Building Bazley's bound for ¹Σ⁺, ³Σ⁺ and ³Π in LiHeH₂⁵⁺ (line, R = 0.8 bohr)

Two electrons move in the continuum around fixed nuclei: He, Li, H(1) and H(2) lie on a line in that order, with spacing R, where R = 0.8. In atomic units Ĥ = h₁ + h₂ + 1/r₁₂, with h = −∇²/2 − 2/r_He − 3/r_Li − 1/r_H(1) − 1/r_H(2). Energies omit the nuclear repulsion, 1/0.8 + 3/0.8 + 6/0.8 + 2/1.6 + 3/1.6 + 2/2.4 ≈ 16.458. The point group is C∞v, of whose rotations about the z axis only multiples of 45° are used to sort the states. In each of the sectors ¹Σ⁺ (totally symmetric), ³Σ⁺ and ³Π (transforming like x), the levels are E₀ ≤ E₁ ≤ …, with each multiplet counted once. Which configurations carry the lower bound on E₀?

Bounds are rounded outwards (lower ones down, upper ones up). Gaps and percentages come from the printed numbers.

The states of h below −1.19 are counted by the eigenvalues above 1 of its Birman–Schwinger kernel. Expanding that in 2024 Sturmians, with a bound on the rest, shows that eigenvalue number 31 is at most 0.96, so there are only 30: 10×σ + 6×π + 3×δ + φ. Gaussian orbitals |i⟩ approximate those, and 5×σ + 3×π + δ more, marked °, allow for correlation. Bounds on their residuals prove h ≥ Σ eᵢ|i⟩⟨i| − 1.19(1 − P), where P projects on all 43. These are the main ones used below, with their radius about the centre of charge, their mean inverse distance from each kind of centre (which shows where they sit) and their e:

orbital | √⟨r²⟩ | ⟨1/r_He⟩ | ⟨1/r_Li⟩ | ⟨1/r_H(1)⟩ | ⟨1/r_H(2)⟩ | e
1σ | 0.587 | 1.43 | 3.00 | 1.19 | 0.61 | −8.922
2σ | 1.04 | 1.84 | 1.28 | 1.21 | 0.69 | −5.578
3σ | 1.35 | 0.93 | 1.24 | 1.23 | 1.13 | −4.259
1π | 1.19 | 0.89 | 1.10 | 0.84 | 0.56 | −3.992
4σ | 1.7 | 0.77 | 0.78 | 0.71 | 0.73 | −2.990
2π | 1.8 | 0.68 | 0.68 | 0.72 | 0.63 | −2.596
5σ | 2.1 | 0.63 | 0.68 | 0.83 | 0.65 | −2.513
6σ | 2.5 | 0.64 | 0.67 | 0.54 | 0.51 | −2.128
3π | 2.5 | 0.51 | 0.59 | 0.50 | 0.40 | −2.075
9σ | 3.7 | 0.36 | 0.39 | 0.44 | 0.37 | −1.422
10σ | 4.3 | 0.36 | 0.38 | 0.31 | 0.29 | −1.255
6π | 4.3 | 0.32 | 0.36 | 0.31 | 0.27 | −1.253
13σ° | 2.1 | 1.03 | 1.25 | 1.30 | 0.63 | −0.333
9π° | 1.9 | 0.89 | 1.64 | 0.87 | 0.54 | −0.092
14σ° | 1.9 | 1.39 | 2.93 | 0.88 | 0.54 | 0.163

Without repulsion a configuration has its bare energy, the sum of its e. A state with an electron outside P is only known to lie above −8.922 − 1.19 = −10.112, a ceiling on every bound from these orbitals. Bazley's projection restores part of the repulsion: by Cauchy–Schwarz, 1/r₁₂ is at least the operator that is (Q r₁₂ Q)⁻¹ on a set Q of configurations and 0 elsewhere, so that replacement lowers every level. A bound is set either by an eigenvalue of the matrix inside Q or by something left outside. Q starts from the lowest configuration. Each later step adds the lowest one outside if that holds the bound down, and otherwise the one that gains most at that step. The first few give a certificate: with their bare energies D on a diagonal and a rounded matrix M ≥ Q r₁₂ Q, completing squares in D + M⁻¹ − x leaves as many negative ones as there are eigenvalues below x. That is done with the exact M⁻¹ and shown rounded, without terms under 0.0005, and rounding M and x can leave it a little below the table's row for the same configurations. The conclusions use each table's last row, and not these short certificates.

¹Σ⁺ has 15·16/2 (σ⊗σ) + 9·10/2 (π⊗π) + 4·5/2 (δ⊗δ) + 1·2/2 (φ⊗φ) = 176 configurations. From above, 256 correlated Gaussians give −16.0711, which leaves 1.7729 to recover from bare (1σ)².

added to Q | its bare energy | bound set by | E₀ ≥ | recovered
(1σ)² | −8.922 − 8.922 = −17.844 | Q's matrix | −16.432 | 79.6%
1σ 3σ | −8.922 − 4.259 = −13.181 | Q's matrix | −16.375 | 82.9%
(2σ)² | −5.578 − 5.578 = −11.156 | Q's matrix | −16.363 | 83.5%
1σ 4σ | −8.922 − 2.990 = −11.912 | Q's matrix | −16.351 | 84.2%
1σ 14σ° | −8.922 + 0.163 = −8.759 | Q's matrix | −16.339 | 84.9%
1σ 6σ | −8.922 − 2.128 = −11.050 | Q's matrix | −16.323 | 85.8%
1σ 10σ | −8.922 − 1.255 = −10.177 | Q's matrix | −16.309 | 86.6%
all 176 |  | Q's matrix | −16.182 | 93.7%

For the first three, with x = −16.366:

rows of M | rows of M⁻¹, to four decimals | diagonal of D + M⁻¹ − x
0.709  −0.214  0.121 | 1.4922  0.2134  −0.1013 | 0.0142
−0.214  1.377  −0.251 | 0.2134  0.7843  0.1365 | 3.9693
0.121  −0.251  1.253 | −0.1013  0.1365  0.8352 | 6.0452

The quadratic form is about 6.045(v₃ − 0.017v₁ + 0.023v₂)² + 3.966(v₂ + 0.054v₁)² + 0.0007v₁². Outside Q nothing is below 1σ 2σ at −14.500, so E₀ ≥ −16.366, against the table's −16.363.

³Σ⁺ has 15·14/2 (σ⊗σ) + 9·8/2 (π⊗π) + 4·3/2 (δ⊗δ) = 147 configurations. From above, 256 correlated Gaussians give −13.5408, which leaves 0.9592 to recover from bare 1σ 2σ.

added to Q | its bare energy | bound set by | E₀ ≥ | recovered
1σ 2σ | −8.922 − 5.578 = −14.500 | Q's matrix | −13.651 | 88.5%
2σ 3σ | −5.578 − 4.259 = −9.837 | Q's matrix | −13.626 | 91.1%
1σ 5σ | −8.922 − 2.513 = −11.435 | Q's matrix | −13.616 | 92.2%
3σ 5σ | −4.259 − 2.513 = −6.772 | Q's matrix | −13.613 | 92.5%
1σ 13σ° | −8.922 − 0.333 = −9.255 | Q's matrix | −13.610 | 92.8%
1σ 9σ | −8.922 − 1.422 = −10.344 | Q's matrix | −13.605 | 93.3%
2σ 5σ | −5.578 − 2.513 = −8.091 | Q's matrix | −13.602 | 93.6%
all 147 |  | Q's matrix | −13.554 | 98.6%

For the first three, with x = −13.618:

rows of M | rows of M⁻¹, to four decimals | diagonal of D + M⁻¹ − x
1.179  −0.270  −0.187 | 0.8883  0.1221  0.0769 | 0.0063
−0.270  1.916  0.078 | 0.1221  0.5395  −0.0095 | 4.3205
−0.187  0.078  2.037 | 0.0769  −0.0095  0.4983 | 2.6813

The quadratic form is about 4.321(v₂ + 0.028v₁ − 0.002v₃)² + 2.681(v₃ + 0.029v₁)² + 0.0007v₁². Outside Q nothing is below 1σ 3σ at −13.181, so E₀ ≥ −13.618, against the table's −13.616.

³Π has 15·9 (σ⊗π) + 9·4 (π⊗δ) + 4·1 (δ⊗φ) = 175 configurations. From above, 256 correlated Gaussians give −12.0230, which leaves 0.8910 to recover from bare 1σ 1π.

added to Q | its bare energy | bound set by | E₀ ≥ | recovered
1σ 1π | −8.922 − 3.992 = −12.914 | Q's matrix | −12.124 | 88.7%
1σ 3π | −8.922 − 2.075 = −10.997 | Q's matrix | −12.105 | 90.8%
1σ 9π° | −8.922 − 0.092 = −9.014 | Q's matrix | −12.097 | 91.7%
1σ 6π | −8.922 − 1.253 = −10.175 | Q's matrix | −12.087 | 92.8%
3σ 1π | −4.259 − 3.992 = −8.251 | Q's matrix | −12.079 | 93.7%
1π 4σ | −3.992 − 2.990 = −6.982 | Q's matrix | −12.075 | 94.2%
2σ 2π | −5.578 − 2.596 = −8.174 | Q's matrix | −12.072 | 94.5%
all 175 |  | Q's matrix | −12.035 | 98.7%

For the first three, with x = −12.099:

rows of M | rows of M⁻¹, to four decimals | diagonal of D + M⁻¹ − x
1.267  −0.316  −0.113 | 0.8276  0.1222  0.0882 | 0.0126
−0.316  2.380  −0.332 | 0.1222  0.4514  0.1076 | 1.5534
−0.113  −0.332  1.521 | 0.0882  0.1076  0.6875 | 3.7725

The quadratic form is about 3.772(v₃ + 0.023v₁ + 0.029v₂)² + 1.550(v₂ + 0.077v₁)² + 0.0013v₁². Outside Q nothing is below 1σ 2π at −11.518, so E₀ ≥ −12.099, against the table's −12.097.

Taking out of the full Q every configuration with an orbital of one symmetry lowers the bounds by:

orbitals | ¹Σ⁺ | ³Σ⁺ | ³Π
σ | 1.662 (to bare (1σ)²) | 0.946 (to bare 1σ 2σ) | 0.879 (to bare 1σ 1π)
π | 0.046 | 0.009 | 0.879 (to bare 1σ 1π)
δ | 0.001 | under 0.001 | 0.010
φ | under 0.001 | unused | under 0.001

The full bounds took 45 s. In the vector that attains each (uncertified), the slack comes from the projected repulsion and from replacing h by e. Those two parts reach from the unrounded bound up to that vector's own true energy, and so need not add up to the gap to the Gaussians' upper bound. That gap is also given relative to the ionization energy (the ion's ground energy, from a separate trial function, less this level's upper bound: −8.921 + 16.071 = 7.150 for ¹Σ⁺, −8.921 + 13.540 = 4.619 for ³Σ⁺, −8.921 + 12.023 = 3.102 for ³Π).

sector | leading weights | true − projected repulsion | ⟨h₁ + h₂⟩ − bare | gap
¹Σ⁺ | (1σ)² 0.986, 1σ 3σ 0.0078 | 1.7043 − 1.5865 = 0.1178 | 0.0052 | 0.1109 (1.6%)
³Σ⁺ | 1σ 2σ 0.991, 1σ 3σ 0.0027, 1σ 5σ 0.0017 | 0.9297 − 0.9188 = 0.0109 | 0.0035 | 0.0132 (0.29%)
³Π | 1σ 1π 0.985, 1σ 3π 0.010, 1σ 9π° 0.0010 | 0.8534 − 0.8431 = 0.0103 | 0.0036 | 0.0120 (0.39%)